Quantum Max Cut on a graph with 7 vertices and 9 edges

On 7 qubits, hᵢⱼ = (1 − SWAPᵢⱼ)/2 projects on a singlet. Bound the top eigenvalue λ of Σ hᵢⱼ over the 9 edges 1–2, 1–4, 2–3, 3–4, 4–5, 4–6, 4–7, 5–6, 6–7.

Bounds are rounded outwards (lower ones down, upper ones up). Percentages come from the printed bounds, and the share of λ that the matching achieves is rounded down.

Any state's score bounds λ from below. A maximum cut, {1,3,5,7} | {2,4,6}, misses 4–6, and scores 8/2 as a product state. Singlets on the matching 2–3, 4–7, 5–6 leave 1/4 on the other edges, and score 3 + 6/4 = 4.5.

From above, a star of d edges has Σh ≤ (d+1)/2, so the positive parts of 2⟨h⟩ − 1 form a fractional matching. Its dual, yᵢ + yⱼ ≥ 1 with y = 1 on {2,4,6} (0 elsewhere), gives λ ≤ (9 + 3)/2 = 6.

Squares of Hermitian operators are nonnegative, and expand by h² = h and {hᵢⱼ, hᵢₖ} = (hᵢⱼ + hᵢₖ − hⱼₖ)/2.
  (3 − 2(h₁₂ + h₂₃))² = 9 − 6(h₁₂ + h₂₃) − 2h₁₃, weight 40
  (9 − 4(h₁₄ + h₃₄) − 3(h₄₅ + h₄₇) − h₄₆)² = 81 − 34(h₁₄ + h₃₄) − 27(h₄₅ + h₄₇) − 10h₄₆ − 8h₁₃ − 6(h₁₅ + h₁₇ + h₃₅ + h₃₇) − 2(h₁₆ + h₃₆) − 1.5(h₅₆ + h₆₇) − 4.5h₅₇, weight 7
  (5 − 2h₄₆ − 3(h₅₆ + h₆₇))² = 25 − 10h₄₆ − 13.5(h₅₆ + h₆₇) − 3(h₄₅ + h₄₇) − 4.5h₅₇, weight 17
The weighted sum is ≥ 0, with constant 40×9 + 7×81 + 17×25 = 1352. Dropping non-edges, each coefficient of −h should reach 240:
  1–2, 2–3: 40×6 = 240
  1–4, 3–4: 7×34 = 238, short by 2 each
  4–5, 4–7: 7×27 + 17×3 = 240
  4–6: 7×10 + 17×10 = 240
  5–6, 6–7: 7×1.5 + 17×13.5 = 240
Since h ≤ 1, λ ≤ (1352 + 4)/240 = 5.65.

Diagonalization certifies 5.45160 ≤ λ ≤ 5.45161. Measured from the lower end, the stars are 10% off and these squares 3.6%. At level k of a hierarchy, a semidefinite program finds the best sum of squares of degree-k polynomials in Paulis or swaps:
  Pauli level 1 (12 moments): λ ≤ 7.5001, 38% off
  swap level 1 (53 moments): λ ≤ 5.4671, 0.28% off
  Pauli level 2 (53 moments): λ ≤ 5.45161, <0.001% off
  swap level 2 (89 moments, 0.7 s): λ ≤ 5.45161, <0.001% off

Uncertified ⟨h⟩ at swap level 1 (in brackets, the top eigenstate), for one edge of each symmetry class: 0.75 (0.74) on 1–2, 0.65 (0.65) on 1–4, 0.53 (0.53) on 4–5, 0.12 (0.11) on 4–6, 0.75 (0.75) on 5–6.

Total spin 7/2 scores 0. For each lower total spin S, the top eigenvalue, and its bound from swap level 1 with ⟨hS²⟩ = S(S+1)⟨h⟩ imposed:
  S = 5/2, irrep [6,1], dimension 7 − 1 = 6: x/2 ≈ 3.066, where x³ − 10x² + 26x − 14 = 0; bound 3.067
  S = 3/2, irrep [5,2], dimension 21 − 7 = 14: x/2 ≈ 4.417, where x⁴ − 20x³ + 136x² − 364x + 300 = 0; bound 4.469
  S = 1/2, irrep [4,3], dimension 35 − 21 = 14: x/2 ≈ 5.452, where x³ − 26x² + 220x − 604 = 0; bound 5.455
Only S = 1/2 has a bound reaching λ.

By the printed squares alone, the matching achieves 4.5/5.65 ≥ 79.6% of λ.